Counting the levels of KF²⁷⁺ under −18 at R = 0.5

An electron in ℝ³ has H = −½Δ − 19/r_A − 9/r_B in atomic units, with A and B fixed 0.5 apart. How many states, not counting spin, lie below E = −18?

Intervals for energies are rounded outwards (lower ends down, upper ends up). The percentage comes from the printed numbers.

The united atom, of charge 28, has n < 14/3 there, or 1 + 4 + 9 + 16 = 30 states. The classical phase space holds 31.4. None of this is a proof.

With ξ = (r_A+r_B)/0.5, η = (r_B−r_A)/0.5 and axial angular momentum ±m, 2r_Ar_B(H + 18) splits into
X = −∂(ξ²−1)∂ + m²/(ξ²−1) + 2.25(ξ²−1) − 14ξ and Y = −∂(1−η²)∂ + m²/(1−η²) + 2.25(1−η²) − 5η.
Its positive prefactor keeps the number of negative directions, so each pair of eigenvalues with αᵢ + βⱼ < 0 is one level under −18, whose united-atom name has l = j+m and n = i+l+1. On Laguerre and Legendre series X and Y are diagonal plus squares. Dropping all squares gives αᵢ ≥ 3(2i+m+1) − m²/4 − 280/9 and βⱼ ≥ l(l+1) − 5. Keeping the squares among the first N and L coefficients raises these floors, and setting the other coefficients to zero gives ceilings. That brackets the number of levels at each m:
N | L | m=0 | m=1 | m=2 | m=3 | m≥4 | states | time
0 | 0 | 0–25 | 0–17 | 0–9 | 0–5 | 0–1 | 0–89 | 1 ms
2 | 3 | 6–21 | 5–12 | 3–5 | 1 | 0 | 24–57 | 5 ms
3 | 5 | 9–15 | 6–7 | 3 | 1 | 0 | 29–37 | 6 ms
4 | 7 | 10–11 | 6 | 3 | 1 | 0 | 30–31 | 9 ms
5 | 9 | 10 | 6 | 3 | 1 | 0 | 30 | 10 ms

Here are the eigenvalues, each certified to a unit in its last place, and the last β with which each α has a negative sum. All of them grow with m, so the first empty m ends the list.
m = 0: α = −19.76, −13.61, −7.36, 1.47, …; β = −1.42, 4.16, 7.64, 13.37, 21.27, …. −19.76 pairs up to 13.37 (1sσ to 4fσ); −13.61 pairs up to 13.37 (2sσ to 5fσ); −7.36 pairs up to 4.16 (3sσ, 4pσ).
m = 1: α = −19.5, −12.0, −3.8, 6.3, …; β = 2.5, 7.6, 13.4, 21.3, …. −19.5 pairs up to 13.4 (2pπ to 4fπ); −12.0 pairs up to 7.6 (3pπ, 4dπ); −3.8 pairs up to 2.5 (4pπ).
m = 2: α = −18.8, −10.1, −0.5, …; β = 7.3, 13.5, 21.4, …. −18.8 pairs up to 13.5 (3dδ, 4fδ); −10.1 pairs up to 7.3 (4dδ).
m = 3: α = −17.8, −8.0, …; β = 13.6, 21.6, …. −17.8 pairs up to 13.6 (4fφ).
m = 4: α = −16.7, …; β = 21.8, …. No sum is negative.
That makes exactly 10 + 2×(6 + 3 + 1) = 30 states.

Compared with the united atom, 5fσ has sunk below −18 while 4sσ has risen above −18. The last level in is 5fσ, in [−18.348, −18.347], and the first out is 4sσ, in [−17.957, −17.956]. Phase space was 4.7% too high.

At R = 1, X's last terms become 9(ξ²−1) − 28ξ, and Y's 9(1−η²) − 10η.
m = 0: α = −27.6, −19.6, −7.5, 7.6, …; β = −3.4, 8.0, 12.6, 17.5, 25.1, 34.9, …. −27.6 pairs up to 25.1 (1sσ to 5gσ); −19.6 pairs up to 17.5 (2sσ to 5fσ); −7.5 pairs up to −3.4 (3sσ).
m = 1: α = −25.38, −14.62, −0.80, …; β = 3.38, 12.51, 17.81, 25.29, 35.05, …. −25.38 pairs up to 25.29 (2pπ to 5gπ); −14.62 pairs up to 12.51 (3pπ, 4dπ).
m = 2: α = −22.6, −9.7, …; β = 10.4, 18.4, 25.8, …. −22.6 pairs up to 18.4 (3dδ, 4fδ).
m = 3: α = −19.4, −4.8, …; β = 18.1, 26.5, …. −19.4 pairs up to 18.1 (4fφ).
m = 4: α = −15.9, …; β = 27.0, …. No sum is negative.
That makes exactly 10 + 2×(6 + 2 + 1) = 28 states. From R = 0.5, the list gains 5gπ and 5gσ but loses 4dδ, 4pπ and 4pσ.

At R = 2, X's last terms become 36(ξ²−1) − 56ξ, and Y's 36(1−η²) − 20η.
m = 0: α = −48.4, −29.5, −6.0, 21.0, …; β = −7.4, 16.0, 28.9, 34.1, 42.2, 50.5, …. −48.4 pairs up to 42.2 (1sσ to 5gσ); −29.5 pairs up to 28.9 (2sσ to 4dσ); −6.0 pairs up to −7.4 (3sσ).
m = 1: α = −40.3, −18.8, 6.6, …; β = 5.4, 26.5, 36.9, 41.9, …. −40.3 pairs up to 36.9 (2pπ to 4fπ); −18.8 pairs up to 5.4 (3pπ).
m = 2: α = −31.8, −8.1, …; β = 18.1, 36.7, …. −31.8 pairs up to 18.1 (3dδ).
m = 3: α = −23.1, …; β = 31.0, …. No sum is negative.
That makes exactly 9 + 2×(4 + 1) = 19 states. From R = 0.5, the list gains 5gσ but loses 4fφ, 4fδ, 4dδ, 4dπ, 4pπ, 4pσ and 5fσ.